Stability against breakup of a biexciton with hole mass 1 and electron masses 10 and 5 in a plane

Four point charges move in a continuous plane, with H = Σ pᵢ²/2mᵢ + Σᵢ<ⱼ qᵢqⱼ/rᵢⱼ and ħ = 1. Particles 1 to 4 have charges −1, −1, +1, +1 and masses 10, 5, 1, 1. E is the bottom of the spectrum, at zero total momentum, with identical particles symmetric in space. Labels such as 13 name groups of particles. Is there a bound state, and by how much?

All bounds are rounded outwards (lower ones down, upper ones up), with T and the required −V rounded up. Percentages come from the printed numbers and, except the first trial function's, are rounded down.

By the HVZ theorem the continuum starts at the lowest breakup into two fragments. A trial energy proves binding only against lower bounds on those. A fragment with no attraction counts as 0, and a pair with attraction −g/r and ν = 1/mᵢ + 1/mⱼ has −2g²/ν. Triples are bounded below by a verified local energy (Barta) or by their pairs. Upper bounds come from Gaussians or from their own breakups. Rounded outwards:
13, 14: g = 1, ν = 1.1, energy [−1.8182, −1.8181]
23, 24: g = 1, ν = 1.2, energy [−1.6667, −1.6666]
123, 124: [−2.1010, −2.0842], at least 14% below its pair 13
134: [−2.0426, −2.0295], at least 11% below its pair 13
234: [−1.8700, −1.8573], at least 11% below its pair 23

The breakups, up to symmetry, are:
fragments | their charges | energy
13 + 24 | 0, 0 | [−3.4849, −3.4847]
123 + 4 | −1, +1 | [−2.1010, −2.0842]
134 + 2 | +1, −1 | [−2.0426, −2.0295]
234 + 1 | +1, −1 | [−1.8700, −1.8573]
12 + 34 | −2, +2 | 0
The lowest is 13 + 24.

A first trial function is exp(−Σ aᵢⱼrᵢⱼ²), with a₁₃ = a₁₄ = 0.57, a₂₃ = a₂₄ = 0.46 and the rest zero. Its kinetic energy is Σaν ≈ (2 × 0.57 × 1.1 + 2 × 0.46 × 1.2) ≈ 2.36. Each ⟨1/r⟩ is √(2π/Ω), where Ω is the pair's resistance in a network of conductances aᵢⱼ: Ω₁₂ = 1.964, Ω₁₃ = Ω₁₄ = 1.363, Ω₂₃ = Ω₂₄ = 1.572, Ω₃₄ = 1.942. The potential energy is 1.789 − 2 × 2.147 − 2 × 1.999 + 1.799 ≈ −4.70. The total, about −2.34, is 33% short of −3.4849.

Sums of such Gaussians, symmetrized and with every aᵢⱼ locally optimized as a random search adds terms, under a growing cap on their widths, give in ball arithmetic the upper bounds U. Margins are relative, and rounded down.
Gaussians | U | margin below −3.4849 | seconds
1 | −2.84 | −18.6% | 0.03
3 | −3.51 | 0.720% | 0.08
8 | −3.88 | 11.3% | 0.3
20 | −3.9720 | 13.9% | 1
60 | −3.9889 | 14.4% | 2.7
200 | −3.9904 | 14.5% | 8.9

U first passes −3.4849 with three Gaussians. The system is bound, by at least 0.505. A separate splitting of H into triples gives E ≥ −4.889, so the binding energy is at most 1.41.

In the last trial state (⟨1/r⟩ is rounded so as to raise the energy, and ⟨r⟩ is uncertified):
pairs | qᵢqⱼ | ⟨1/r⟩ | ⟨r⟩ | ⟨r⟩ of the pair alone
12 | +1 | 1.7029 | 0.783 | –
13, 14 | −1 | 2.9275 | 0.684 | 0.550
23, 24 | −1 | 2.7308 | 0.719 | 0.600
34 | +1 | 1.6332 | 0.961 | –
Its potential energy is thus V ≤ −7.9805, and its kinetic energy is found to be T ≤ 2.4581/m₁ + 2.0735/m₂ + 1.6650/m₃ + 1.6650/m₄. For other masses the same state, best dilated, gives E ≤ −V²/(4T). That proves binding if it's below each breakup whose fragments don't have opposite charges, since a 1/r tail binds any that do. For example:
change | T | E ≤ | those breakups ≥ | verdict
m₁ × 0.8 | 4.0520 | −3.929 | −3.445 (13 + 24) | bound
m₁ × 1.25 | 3.9414 | −4.039 | −3.519 (13 + 24) | bound
m₂ × 0.8 | 4.0942 | −3.888 | −3.419 (13 + 24) | bound
m₂ × 1.25 | 3.9076 | −4.074 | −3.543 (13 + 24) | bound
m₃ × 0.8 | 4.4068 | −3.613 | −3.198 (14 + 23) | bound
m₃ × 1.25 | 3.6576 | −4.353 | −3.889 (13 + 24) | bound
m₃ and m₄ × 0.8 | 4.8231 | −3.301 | −2.861 (13 + 24) | bound
m₃ and m₄ × 1.25 | 3.3246 | −4.789 | −4.223 (13 + 24) | bound
At the original masses it's enough that −V ≥ 7.4584 > √(4 × 3.9906 × 3.4849). The repulsions add up to at most 3.337 and can only raise thresholds, so they could all be 15% stronger.